A sum of squares for a Heisenberg magnet on a wheel with seven spokes

Site i has spin sᵢ and spin vector Sᵢ (ħ = 1). Enclose the lowest eigenvalue E₀ of
  H = S₁·S₂ + S₁·S₇ + S₁·S₈ + S₂·S₃ + S₂·S₈ + S₃·S₄ + S₃·S₈ + S₄·S₅ + S₄·S₈ + S₅·S₆ + S₅·S₈ + S₆·S₇ + S₆·S₈ + S₇·S₈, with all spins 1/2

Bounds are rounded outwards (lower ones down, upper ones up). Percentages come from the rounded numbers as printed.

The aim is to write the energy as a constant plus squares A†A, whose means cannot be negative. Write [i j] for 4Sᵢ·Sⱼ. For spins ½, [i j]² = 3 − 2[i j] and [i j][j k] + [j k][i j] = 2[i k]. H is unchanged by the site permutations (1 2 3 4 5 6 7) and (1 2)(3 7)(4 6). Average the ground state over the group that these generate, and write ≃ between operators that then have equal means. Let K = 4H ≃ 7[1 2] + 7[1 8], and take
  A₁ = 3 + [3 4] − 2[3 6] − 3[4 6] − [5 6]
    A₁² = 54 + 16[3 4] − 26[3 6] − 40[4 6] − 8[5 6] − 2[3 4][5 6] + 4[3 5] + 6[4 5] ≃ 54 + 14[1 2] − 26[1 4] − 36[1 3] − 2[1 2][3 4]
  A₂ = 11 + 2[1 2] + 2[2 3] + 2[3 4] + [4 5]
    A₂² = 160 + 36[1 2] + 36[2 3] + 36[3 4] + 20[4 5] + 8[1 3] + 8[1 2][3 4] + 4[1 2][4 5] + 8[2 4] + 4[2 3][4 5] + 4[3 5] ≃ 160 + 128[1 2] + 20[1 3] + 12[1 2][3 4] + 4[1 2][4 5]
  A₃ = 9 + [1 7] + 3[1 8] + [2 8] + 2[3 8] − 2[4 5] + 2[4 8] + 2[6 7] + 3[6 8] + 3[7 8]
    A₃² = 216 + 34[1 7] + 42[1 8] + 16[2 8] + 28[3 8] − 44[4 5] + 28[4 8] + 46[6 7] + 48[6 8] + 54[7 8] + 2[1 7][2 8] + 4[1 7][3 8] − 4[1 7][4 5] + 4[1 7][4 8] + 22[1 6] + 6[1 7][6 8] + 6[1 2] + 12[1 3] − 12[1 8][4 5] + 12[1 4] + 12[1 8][6 7] + 4[2 3] − 4[2 8][4 5] + 4[2 4] + 4[2 8][6 7] + 6[2 6] + 6[2 7] − 8[3 8][4 5] + 8[3 4] + 8[3 8][6 7] + 12[3 6] + 12[3 7] − 8[5 8] − 8[4 5][6 7] − 12[4 5][6 8] − 12[4 5][7 8] + 8[4 8][6 7] + 12[4 6] + 12[4 7] ≃ 216 + 54[1 2] + 208[1 8] − 4[1 2][4 5] + 56[1 3] + 54[1 4] − 8[1 2][3 4]
Let W = 2A₁² + A₂² + A₃², and compare it with the energy term by term:
operator | coefficient in W | in 30K
[1 2] | 2·14 + 128 + 54 = 210 | 210
[1 8] | 208 | 210
[1 4] | 2·(−26) + 54 = 2 | 0
[1 3] | 2·(−36) + 20 + 56 = 4 | 0
[1 2][3 4] | 2·(−2) + 12 − 8 = 0 | 0
[1 2][4 5] | 4 − 4 = 0 | 0
1 | 2·54 + 160 + 216 = 484 | 0
So 30K ≃ W − 484 + 2[1 8] − 2[1 4] − 4[1 3]. As ⟨W⟩ ≥ 0 and each bracket is −3 or 1, 4E₀ ≥ (−484 − 6 − 2 − 4)/30 = −248/15 ≥ −16.5334.

For an upper bound, take a + b − c + d, where a = (1,2)(3,4)(5,6)(7,8), b = (1,2)(3,8)(4,5)(6,7), c = (1,2)(3,4)(5,8)(6,7), d = (1,7)(2,8)(3,4)(5,6) are products of singlets (↑↓ − ↓↑)/√2. Between two of them, Sᵢ·Sⱼ is −3/4 or 3/4 times the overlap if their bonds link i to j in an odd or even number of steps, and otherwise 0. So
  ⟨a|H|a⟩ = (3/4)(−1 − 1 − 1 − 1) = −3
  ⟨a|b⟩ = 1/4, ⟨a|H|b⟩ = (3/16)(−1 − 1 − 1 − 1 + 1 − 1 − 1 − 1 + 1 − 1) = −9/8
  ⟨a|c⟩ = −1/2, ⟨a|H|c⟩ = (−3/8)(−1 − 1 − 1 − 1 − 1 + 1 − 1) = 15/8
  ⟨a|d⟩ = 1/2, ⟨a|H|d⟩ = (3/8)(−1 − 1 + 1 − 1 − 1 − 1 − 1) = −15/8
  ⟨b|H|b⟩ = (3/4)(−1 − 1 − 1 − 1) = −3
  ⟨b|c⟩ = −1/2, ⟨b|H|c⟩ = (−3/8)(−1 − 1 − 1 − 1 + 1 − 1 − 1) = 15/8
  ⟨b|d⟩ = 1/8, ⟨b|H|d⟩ = (3/32)(−1 − 1 + 1 + 1 − 1 − 1 − 1 − 1 + 1 − 1 − 1 − 1 + 1 − 1) = −9/16
  ⟨c|H|c⟩ = (3/4)(−1 − 1 − 1 − 1) = −3
  ⟨c|d⟩ = −1/4, ⟨c|H|d⟩ = (−3/16)(−1 − 1 + 1 − 1 − 1 − 1 − 1 − 1 + 1 − 1) = 9/8
  ⟨d|H|d⟩ = (3/4)(−1 − 1 − 1 − 1) = −3
and ⟨H⟩ = [−3 + 2·(−9/8) − 2·(15/8) + 2·(−15/8) − 3 − 2·(15/8) + 2·(−9/16) − 3 − 2·(9/8) − 3]/[1 + 2·(1/4) − 2·(−1/2) + 2·(1/2) + 1 − 2·(−1/2) + 2·(1/8) + 1 − 2·(−1/4) + 1] = −7/2 = −3.5.

Hence −4.1334 ≤ E₀ ≤ −3.5, a gap of 18% of the trial energy's depth below the spectrum's mean (at 0). Numerically (uncertified) E₀ ≈ −3.6052, so the lower bound has 83% of the slack.